Freezing one spin at a time: a lower bound for a square antiprism in the Hubbard model

The eight sites have one orbital each, and the 16 bonds are 1–2–…–8, 1–3, 1–7, 1–8, 2–4, 2–8, 3–5, 4–6, 5–7 and 6–8. The Hamiltonian is H = −t Σ hᵢⱼ + U Σ nᵢ↑nᵢ↓, where hᵢⱼ = Σσ (c†ᵢσ cⱼσ + h.c.) hops along a bond. Here t = 1 and U = 8, so energies are in units of t.

We bound E₀, the lowest energy of this finite lattice model with 10 electrons, from below using only 8×8 matrices.

Bounds are rounded outwards (lower ones down, upper ones up, after a tiny safety margin that can shift even round values), unless marked “about”. Percentages come from the printed numbers.

The one-electron levels are −4, −1.414 (twice), 0, 1.414 (twice) and 2 (twice), so 10 free electrons leave an open shell, with two in the two orbitals at 1.414. Minimizing the one-body part and the interaction separately gives about 5.17. From above, the best determinant found, which breaks spin symmetry with |n↑ − n↓| up to 0.77, gives 9.736 and a Lanczos vector of spin 0 over 3136 determinants gives E₀ ≤ 8.737, a correlation energy of 0.999.

Every multiplet has a state with five electrons of each spin. Write H = H↑ + H↓, where H↑ has the up spins' one-body terms and half of the interaction. The down electrons don't move in H↑ (a Falicov–Kimball model), so its minimum is found by freezing them on five sites, raising those by 4, and filling the lowest five levels. H↓ has the same minimum. There are 56 patterns, in 5 symmetry classes, and all were bounded in interval arithmetic in <0.01 s. A bond is cut if just one of its ends holds a frozen electron.

frozen on | equivalent patterns | bonds cut | moving electrons there | energy ≥
{1, 2, 3, 4, 6} | 16 | 8 | 2.12 | 3.9310
{1, 2, 3, 4, 5} | 8 | 6 | 2.08 | 4.0368
{1, 2, 3, 5, 6} | 16 | 10 | 2.14 | 4.0877
{1, 2, 3, 5, 7} | 8 | 8 | 2.12 | 4.2528
{1, 2, 4, 5, 7} | 8 | 10 | 2.19 | 4.6300

With {1, 2, 3, 4, 6} frozen, the filled levels are −2.474, −0.428, 0.898, 2.309 and 3.627, and the next is 4.993. Before rounding, the filled levels add up to the table's first energy, so E₀ ≥ 2×3.9310 = 7.8620. That closes 75% of the distance from 5.17 to the upper bound and leaves 88% of the correlation energy. A term Σ wᵢ(nᵢ↑ − nᵢ↓) can be moved from one half to the other, but all sites are equivalent and the bound is concave in w, so that gains nothing. For other U and electron numbers N the same steps give:

U | N | a lowest pattern at w = 0 | bonds cut | E₀ ≥ | E₀ ≤ (determinant)
−4 | 10 | {1, 2, 3, 5, 6} | 10 | −26.134 | −24.453
0.5 | 10 | {1, 2, 3, 5, 6} | 10 | −9.433 | −9.328
2 | 10 | {1, 2, 3, 4, 6} | 8 | −5.512 | −4.828
4 | 10 | {1, 2, 3, 4, 6} | 8 | −0.844 | 0.747
16 | 10 | {1, 2, 3, 4, 5} | 6 | 24.424 | 26.291
8 | 4 | {1, 2} | 6 | −9.638 | −7.865
8 | 6 | {1, 3, 6} | 10 | −9.505 | −6.642
8 | 8 | {1, 2, 5, 6} | 12 | −4.837 | −2.873
8 | 12 | {1, 2, 3, 4, 5, 7} | 6 | 24.708 | 25.172
8 | 14 | {1, 2, 3, 4, 5, 6, 7} | 4 | 43.999 | 44.001